Free energy of the hard-core lattice gas on the rutile net

The infinite rutile net has sites A to F in each cell (x,y,z). The bonds are A–B(1,0,0), A–C(0,−1,0), A–D, A–D(0,0,−1), A–E, A–E(0,0,−1), B–F, B–F(0,0,−1), C–F, C–F(0,0,−1), D–F(1,−1,0), E–F and their translates, where a bare letter means cell 0. Each site holds n = 0 or 1 particles. The Boltzmann weight has a factor (1 − nᵢnⱼ) for each bond and (1/2)^nᵢ for each site. Z sums these weights on a box of N sites with free boundaries. Bound p = lim (ln Z)/N, which is −βf per site.

Bounds are rounded outwards (lower ones down, upper ones up). Gaps and percentages come from the printed numbers.

Give the states 0, 1 independent probabilities (1, 0) on A and F; (2/3, 1/3) on B, C, D and E, which breaks no exclusion. By Gibbs–Bogoliubov, p is at least any state's entropy plus its mean log weight, here 0.42434 + (2/9) ln(1/2), so p ≥ 0.2703.

Order the sites by z, then y, then x, then letter, and write the weight as a product of one factor W per site, which depends on that site and on a few earlier ones, its shield. Summing over the last site turns its W into a number R(shield), and so on backwards, so each site multiplies Z by between min R and max R. Moving a positive factor from some sites in one W to their translates in another leaves p unchanged, and can make R more even. Each site is numbered 0, and its shield 1, 2, … is the first k of its list, but always includes those before the semicolon, with which it interacts.
A: C(0,−1,0), E(0,0,−1), D(0,0,−1); F(1,−1,0), F(1,0,−1), F(0,−1,0), F(0,0,−1), A(−1,0,0), D(0,1,−1), E(0,1,−1)
B: A(−1,0,0), F(0,0,−1); A, D(−1,0,0), E(−1,0,0), D(0,1,−1), E(0,1,−1), C(−1,0,0), D(−1,1,−1), E(−1,1,−1)
C: F(0,0,−1); B, D(0,1,−1), E(0,1,−1), A, F(1,1,−1), D(−1,0,0), E(−1,0,0), C(−1,0,0), D(−1,1,−1)
D: A, F(1,−1,0); F(0,−1,0), C, B, F(1,0,−1), D(−1,0,0), E(−1,0,0), D(0,−1,0), E(0,−1,0)
E: A; D, C, B, F(0,−1,0), D(−1,0,0), E(−1,0,0), C(−1,0,0), D(−1,1,−1), E(−1,1,−1)
F: E, C, B; D(−1,0,0), E(−1,0,0), C(−1,0,0), D(−1,1,−1), E(−1,1,−1), F(−1,0,0), F(0,1,−1)
States that break an exclusion within the shield cannot occur, and are left out.

With nothing moved, only the sites that interact with site 0 matter.
A: W = (1 − n₀n₁)(1 − n₀n₂)(1 − n₀n₃) · (1/2)^n₀, so R(000) = 1 + 1/2 = 3/2, and otherwise R = 1.
B: W = (1 − n₀n₁)(1 − n₀n₂) · (1/2)^n₀, so R(00) = 1 + 1/2 = 3/2, R(01) = R(10) = R(11) = 1.
C: W = (1 − n₀n₁) · (1/2)^n₀, so R(0) = 1 + 1/2 = 3/2, R(1) = 1.
D: W = (1 − n₀n₁)(1 − n₀n₂) · (1/2)^n₀, so R(00) = 1 + 1/2 = 3/2, R(01) = R(10) = R(11) = 1.
E: W = (1 − n₀n₁) · (1/2)^n₀, so R(0) = 1 + 1/2 = 3/2, R(1) = 1.
F: W = (1 − n₀n₁)(1 − n₀n₂)(1 − n₀n₃) · (1/2)^n₀, so R(000) = 1 + 1/2 = 3/2, and otherwise R = 1.
Hence 1 × 1 × 1 × 1 × 1 × 1 ≤ e^(6p) ≤ 3/2 × 3/2 × 3/2 × 3/2 × 3/2 × 3/2, and 0.000 ≤ p ≤ 0.406.

At k = 1, move factors from 3 of A to 0 of D; 1 of B to 0 of A; 2 of B to 0 of F; 1 of C to 0 of F; 1 of D to 0 of A; 2 of D to 0 of F; 1 of E to 0 of A and 3 of F to 0 of B.
A: W = (1 − n₀n₁)(1 − n₀n₂)(1 − n₀n₃) · (1/2)^n₀ · (5/4)^n₃ · (5/6)^(2n₀) · (2/3)^n₀, so R(000) = 1 + 25/108 = 133/108, R(010) = R(100) = R(110) = 1, and otherwise R = 5/4.
B: W = (1 − n₀n₁)(1 − n₀n₂) · (1/2)^n₀ · (6/5)^(n₁ + n₂) · (4/5)^n₀, so R(00) = 1 + 2/5 = 7/5, R(01) = R(10) = 6/5, R(11) = 36/25.
C: W = (1 − n₀n₁) · (1/2)^n₀ · (3/2)^n₁, and R = 1 + 1/2 = 3/2 always.
D: W = (1 − n₀n₁)(1 − n₀n₂) · (1/2)^n₀ · (4/5)^n₀ · (6/5)^(n₁ + n₂), so R(00) = 1 + 2/5 = 7/5, R(01) = R(10) = 6/5, R(11) = 36/25.
E: W = (1 − n₀n₁) · (1/2)^n₀ · (3/2)^n₁, and R = 1 + 1/2 = 3/2 always.
F: W = (1 − n₀n₁)(1 − n₀n₂)(1 − n₀n₃) · (1/2)^n₀ · (5/6)^(2n₀) · (2/3)^n₀ · (5/4)^n₃, so R(000) = 1 + 25/108 = 133/108, R(010) = R(100) = R(110) = 1, and otherwise R = 5/4.
Hence 1 × 6/5 × 3/2 × 6/5 × 3/2 × 1 ≤ e^(6p) ≤ 5/4 × 36/25 × 3/2 × 36/25 × 3/2 × 5/4, and 0.195 ≤ p ≤ 0.332.

At k = 4, move factors from 1 of A to 0 of C; 3 of A to 0 of D; 2 of A to 0 of E; 1 of B to 0 of A; 2 of B to 0 of F; 1 of C to 0 of F; 1 of D to 0 of A; 2 of D to 0 of F; 1 of E to 0 of A and 1,2 of D to 0,4 of A.
A: W = (1 − n₀n₁)(1 − n₀n₂)(1 − n₀n₃) · (1/2)^n₀ · (12/11)^(n₁ + n₂ + n₃) · (9/11)^n₀ · (11/16)^(2n₀ − n₀n₄), so R(0000) = 1 + 0.193 = 1.193, R(0001) = 1 + 0.281 = 1.281, R(0110) = R(0111) = R(1010) = R(1011) = R(1100) = R(1101) = 1.190, R(1110) = R(1111) = 1.298, and otherwise R = 1.091.
B: With the exclusion already obeyed on 1–4, W = (1 − n₀n₁)(1 − n₀n₂) · (1/2)^n₀ · (11/9)^(n₁ + n₂), so R(0000) = R(0001) = R(0010) = R(0011) = 1 + 1/2 = 3/2, R(1100) = R(1110) = 121/81, and otherwise R = 11/9.
C: With the exclusion already obeyed on 1–2, W = (1 − n₀n₁) · (1/2)^n₀ · (11/12)^n₀ · (16/11)^n₁, so R(1000) = R(1001) = R(1010) = R(1011) = 16/11, and otherwise R = 35/24.
D: W = (1 − n₀n₁)(1 − n₀n₂) · (1/2)^n₀ · (11/12)^n₀ · (16/11)^(n₁ − n₁n₂ + n₂), so R(0000) = R(0001) = R(0010) = R(0011) = 1 + 11/24 = 35/24, and otherwise R = 16/11.
E: With the exclusion already obeyed on 1–2, W = (1 − n₀n₁) · (1/2)^n₀ · (11/12)^n₀ · (16/11)^n₁, so R(1000) = R(1001) = R(1010) = R(1011) = 16/11, and otherwise R = 35/24.
F: W = (1 − n₀n₁)(1 − n₀n₂)(1 − n₀n₃) · (1/2)^n₀ · (9/11)^n₀ · (11/16)^(2n₀), so R(0000) = R(0001) = 1 + 99/512 = 611/512, and otherwise R = 1.
Hence, rounding outwards, 1.090 × 11/9 × 16/11 × 16/11 × 16/11 × 1 ≤ e^(6p) ≤ 1.299 × 3/2 × 35/24 × 35/24 × 35/24 × 611/512, and 0.235 ≤ p ≤ 0.330.

Next, arbitrary moved factors are optimized for each side separately, the lower one by a local search. The upper bound is then the Markov entropy decomposition, which replaces the entropy per site by that of a site given its shield. Gaps are relative to Δ ≈ 0.287, the midpoint of the best bounds.
k | shield states | p ≥ | p ≤ | gap/Δ | time
1 | 28 | 0.275 | 0.319 | 15% | 0.1 s
2 | 30 | 0.279 | 0.306 | 9.4% | 0.1 s
3 | 44 | 0.283 | 0.306 | 8.0% | 0.2 s
4 | 84 | 0.2860 | 0.2922 | 2.2% | 0.3 s
6 | 300 | 0.2865 | 0.2885 | 0.70% | 0.6 s
8 | 1,088 | 0.2867 | 0.2879 | 0.42% | 1 s
10 | 3,408 | 0.28688 | 0.28739 | 0.18% | 10 s

The Bethe approximation, 0.28685, lies 0.010% of Δ below the best lower bound. At k = 6, the upper bound is 0.406 with nothing moved, 0.3186 with one-site factors, 0.2903 with pairs and 0.2885 with triples, as with all factors.

The local distribution that attains the k = 10 upper bound has, uncertified, ⟨nᵢ⟩ = 0.207, against 0.222 in the product state. With the weight (1/2)^(nᵢ) changed to w^(nᵢ), w = 10/21 gives p ≤ 0.27747 and w = 21/40 gives p ≤ 0.29763. As p is convex in ln w, with slope ⟨nᵢ⟩, chords to p ≥ 0.28688 prove 0.192 ≤ ⟨nᵢ⟩ ≤ 0.221, averaged over sites. For the entropy s = p − ⟨nᵢ⟩ ln(1/2) that means 0.419 ≤ s ≤ 0.441, out of ln 2 = 0.693.